Which solvable potential comes closest to a flat-bottomed well?

In the continuum in three dimensions, H = −∇² + V(r) (ħ = 1, mass ½), with V(r) = −200e^(−r⁴). With n radial nodes, bound the levels (n = 0, ℓ = 0), (n = 0, ℓ = 1), (n = 0, ℓ = 2) and (n = 2, ℓ = 0) by pointwise comparison with solvable potentials. Errors, in brackets, are relative to the binding energy.

Bounds are rounded outwards (lower ones down, upper ones up). Errors and the gap come from the printed numbers.

Let U be V plus the centrifugal term. If U − W ≥ c everywhere, min–max puts each level above c plus W's level, and U − W ≤ c puts it below. Each c is proved in interval arithmetic, for rounded parameters. Only some of the forms tried are listed. On each side the last is the best, leaving aside any that barely improves on a simpler one. Errors are measured from the middle of the node count's interval.

For n = 0, ℓ = 0, U = −200e^(−r⁴), and a validated node count gives −178.25 < E < −178.24.
- The Coulomb form, W = s(s − 1)/r² − b/r, has the level −b²/(2n + 2s)². With s = 1 and b = 5.46: W = −5.46/r and U − W ≥ −181.6, tightest at r ≈ 0.37. Adding −(5.46/2)² ≈ −7.5 gives E ≥ −190 (6.6%).
- The Pöschl–Teller form, W = α²s(s − 1)/sinh²(αr) − α²b(b + 1) sech²(αr), has the level −α²(b − s − 2n)² if b > s + 2n. With α = 0.6, s = 1 and b = 23.4: W = −205.5456 sech²(0.6r) and U − W ≥ −0.85, tightest at r ≈ 0.42. Adding −(0.6·22.4)² ≈ −180.63 gives E ≥ −181.5 (1.8%).
- From below, the search found no gain from moving s away from 1 in the Coulomb form.
- The oscillator form, W = s(s − 1)/r² + b²r², has the level b(4n + 2s + 1). With s = 1 and b = 11.3: W = 127.69r² and U − W ≤ −200, tightest at r ≈ 0 and 1.1. Adding 11.3·3 ≈ 33.9 gives E ≤ −166 (6.9%).
- Pseudoharmonic, with s = 1.38 and b = 12: W = 0.5244/r² + 144r² and U − W ≤ −216.57, tightest at r ≈ 0.26. Adding 12·3.76 ≈ 45.12 gives E ≤ −171.4 (3.8%).
- The trigonometric Rosen–Morse form, W = s(s − 1)α²/sin²(αr) − bα cot(αr), has the level −b²/(2n + 2s)² + α²(n + s)² inside a wall at π/α. With α = 3.8, s = 1.36 and b = 3.68: W = 7.069824/sin²(3.8r) − 13.984 cot(3.8r) and U − W ≤ −199.73, tightest at r ≈ 0.22 and 0.58. Adding 5.168² − (3.68/2.72)² ≈ 24.88 gives E ≤ −174.8 (1.9%).
The gap is 3.8%. This is how far the two best curves lie from U:
r | 0.1 | 0.21 | 0.36 | 0.53 | 0.7
probability inside r | 2% | 14% | 49% | 85% | 98%
Pöschl–Teller, below | 5.68 | 3.56 | 0.43 | 2.11 | 16.70
trigonometric Rosen–Morse, above | 16.62 | 0.04 | 1.43 | 0.40 | 17.29

For n = 0, ℓ = 1, U = −200e^(−r⁴) + 2/r², and a validated node count gives −159.62 < E < −159.61.
- Coulomb, with s = 2 and b = 17.3: W = 2/r² − 17.3/r and U − W ≥ −153.7, tightest at r ≈ 0.47. Adding −(17.3/4)² ≈ −18.7 gives E ≥ −173 (8.4%).
- Pöschl–Teller, with α = 0.72, s = 2 and b = 19.7: W = 1.0368/sinh²(0.72r) − 211.398336 sech²(0.72r) and U − W ≥ −1.35, tightest at r ≈ 0.50. Adding −(0.72·17.7)² ≈ −162.41 gives E ≥ −163.8 (2.6%).
- The Morse form, W = α²b²(e^(−2α(r − s)) − 2e^(−α(r − s))), has the level −α²(b − n − ½)² if b > n + ½, on the whole line, which only lowers it. With α = 1.7, s = 0.408 and b = 7.85: W = 178.089025[e^(−3.4(r − 0.408)) − 2e^(−1.7(r − 0.408))] and U − W ≥ −6.05, tightest at r ≈ 0.25 and 0.57. Adding −(1.7·7.35)² ≈ −156.13 gives E ≥ −162.2 (1.6%).
- Oscillator, with s = 2 and b = 11.3: W = 2/r² + 127.69r² and U − W ≤ −200, tightest at r ≈ 0 and 1.1. Adding 11.3·5 ≈ 56.5 gives E ≤ −143 (10%).
- Pseudoharmonic, with s = 2.65 and b = 12.7: W = 4.3725/r² + 161.29r² and U − W ≤ −235.55, tightest at r ≈ 0.39. Adding 12.7·6.3 ≈ 80.01 gives E ≤ −155.5 (2.6%).
- Trigonometric Rosen–Morse, with α = 3, s = 2.46 and b = 8.05: W = 32.3244/sin²(3r) − 24.15 cot(3r) and U − W ≤ −209.63, tightest at r ≈ 0.31 and 0.64. Adding 7.38² − (8.05/4.92)² ≈ 51.79 gives E ≤ −157.8 (1.1%).

For n = 0, ℓ = 2, U = −200e^(−r⁴) + 6/r², and a validated node count gives −138.93 < E < −138.92.
- Coulomb, with s = 3 and b = 33.6: W = 6/r² − 33.6/r and U − W ≥ −121.5, tightest at r ≈ 0.54. Adding −(33.6/6)² ≈ −31.4 gives E ≥ −153 (10%).
- Pöschl–Teller, with α = 0.82, s = 3 and b = 17.6: W = 4.0344/sinh²(0.82r) − 220.116864 sech²(0.82r) and U − W ≥ −0.46, tightest at r ≈ 0.56 and ∞. Adding −(0.82·14.6)² ≈ −143.33 gives E ≥ −143.8 (3.5%).
- Morse, with α = 1.9, s = 0.494 and b = 6.74: W = 163.993636[e^(−3.8(r − 0.494)) − 2e^(−1.9(r − 0.494))] and U − W ≥ −0.51, tightest at r ≈ 0.32 and 0.59. Adding −(1.9·6.24)² ≈ −140.56 gives E ≥ −141.1 (1.6%).
- Kratzer, with s = 11.1 and b = 440: W = 112.11/r² − 440/r and U − W ≤ 268, tightest at r ≈ 0.51 and 1.2. Adding −(440/22.2)² ≈ −392.8 gives E ≤ −124 (11%).
- Pseudoharmonic, with s = 3.68 and b = 13: W = 9.8624/r² + 169r² and U − W ≤ −245.25, tightest at r ≈ 0.46 and 0.93. Adding 13·8.36 ≈ 108.68 gives E ≤ −136.5 (1.7%).
- Trigonometric Rosen–Morse, with α = 2.5, s = 3.8 and b = 18.3: W = 66.5/sin²(2.5r) − 45.75 cot(2.5r) and U − W ≤ −221.97, tightest at r ≈ 0.41 and 0.70. Adding 9.5² − (18.3/7.6)² ≈ 84.45 gives E ≤ −137.5 (1.0%).

For n = 2, ℓ = 0, U = −200e^(−r⁴), and a validated node count gives −86.70 < E < −86.69.
- Morse, with α = 1.8, s = 0.195 and b = 8.56: W = 237.406464[e^(−3.6(r − 0.195)) − 2e^(−1.8(r − 0.195))] and U − W ≥ −4.61, tightest at r ≈ 0 and 0.68. Adding −(1.8·6.06)² ≈ −118.98 gives E ≥ −123.6 (43%).
- Pöschl–Teller, with α = 0.97, s = 1 and b = 15.5: W = −240.635175 sech²(0.97r) and U − W ≥ −1.72, tightest at r ≈ 0.64 and ∞. Adding −(0.97·10.5)² ≈ −103.73 gives E ≥ −105.5 (22%).
- Trigonometric Rosen–Morse, with α = 2.7, s = 1.74 and b = 14.3: W = 9.386604/sin²(2.7r) − 38.61 cot(2.7r) and U − W ≤ −169.33, tightest at r ≈ 0.17 and 0.86. Adding 10.098² − (14.3/7.48)² ≈ 98.31 gives E ≤ −71.0 (18%).
- Oscillator, with s = 1 and b = 11.3: W = 127.69r² and U − W ≤ −200, tightest at r ≈ 0 and 1.1. Adding 11.3·11 ≈ 124.30 gives E ≤ −75.7 (13%).
- Pseudoharmonic, with s = 1.1 and b = 11.6: W = 0.11/r² + 134.56r² and U − W ≤ −207.52, tightest at r ≈ 0.17 and 1.0. Adding 11.6·11.2 ≈ 129.92 gives E ≤ −77.6 (10%).

By these comparisons, the step from (n = 0, ℓ = 2) up to (n = 2, ℓ = 0) is between 32 and 64, which proves their order.